Is there a gap in a four-state chain with the moves 01 ↔ 10 and 23 ↔ 32?

Each site of an infinite chain has the states |0⟩, |1⟩, |2⟩, |3⟩, and H = Σhᵢ, where hᵢ acts on 2 consecutive sites as P₁ + P₂ + P₃, with orthogonal projectors on
P₁: 2|01⟩ − |10⟩
P₂: 2|23⟩ − 3|32⟩
P₃: |12⟩
Bound Δ, the infimum of the positive spectrum over all finite defects and domain walls between zero-energy states.

All bounds are rounded outwards (lower ones down, upper ones up).

The moves conserve the counts N(1), N(2) and N(3). Up to period 3, the repeating patterns on which no term acts are 0, 1, 2, 3, 02, 03, 13, 002, 003, 022, 033, 113 and 133.

Upper bounds. H maps a finite defect in such patterns only to other shapes and positions of it, and any positive level among these is at least Δ (z is the Bloch phase per step, tried at ±1). A search of hundreds of defects for low levels gave these examples:
- …000 1 000… only hops, in steps of 1. On it 5H = 5 − 2z − 2z⁻¹. At z = 1 this is 1/5.
- …222 3 222… only hops, in steps of 1. On it 13H = 13 − 6z − 6z⁻¹. At z = 1 this is 1/13.
- …222 001 222…, …222 010 222… and …222 100 222… form a closed class, which stays in place. On it 5H = [[9,−2,0], [−2,5,−2], [0,−2,1]]. Here the lowest level is (5 − 2√6)/5 ≤ 0.02021.
- …111 000 222… reaches more than 1000 shapes. Keeping 3, 10, 40, 200, 1000 of them, always adding the narrowest neighbour (widths up to 4, 5, 8, 12, 20), and minimizing ⟨H²⟩/⟨H⟩, which ignores zero modes, gives Δ ≤ 0.488, 0.278, 0.0146, 0.00595, 0.00592.

On 3 sites, h₁+h₂ splits the strings on which it acts into connected classes:
001 010 100 (and 1 more with this spectrum): [[4,−2,0], [−2,5,−2], [0,−2,1]]/5, eigenvalues 0, 3/5, 7/5
012 102: [[9,−2], [−2,1]]/5, characteristic polynomial 5x² − 10x + 1, eigenvalues (5 − 2√5)/5, (5 + 2√5)/5
013 103 (and 5 more with this spectrum): [[4,−2], [−2,1]]/5, eigenvalues 0, 1
112 (and 5 more with this spectrum): 1
123 132: [[17,−6], [−6,9]]/13, characteristic polynomial 13x² − 26x + 9, eigenvalues (13 − 2√13)/13, (13 + 2√13)/13
223 232 322 (and 1 more with this spectrum): [[4,−6,0], [−6,13,−6], [0,−6,9]]/13, eigenvalues 0, 7/13, 19/13

Lower bounds. Let εₘ be the least nonzero level of m consecutive terms with open ends. Terms more than 1 apart commute, so their products are ≥ 0, and ‖h‖ ≤ 1. Squaring the block and adding its translates, as Knabe did, then gives Δ ≥ (mεₘ − 1)/(m − 1), which no length below makes positive. A semidefinite program also looks for a γ for which H² − γH splits into positive m-term pieces and positive distant products, so Δ ≥ γ.
m | largest matrix | εₘ ≥ | in the class of | unknowns in the program | γ | seconds
2 | 3 | 0.1055 | 012 | 3 | fails (≈ −0.15) | 0.02
3 | 6 | 0.0202 | 0012 | 30 | fails (≈ −0.025) | 0.07
4 | 10 | 0.00460 | 00012 | 212 | fails (≈ −0.0058) | 0.3
5 | 20 | 0.00111 | 000012 | 1304 | fails (≈ −0.0015) | 2

So Δ ≤ 0.00592, and none of these lower bounds is positive.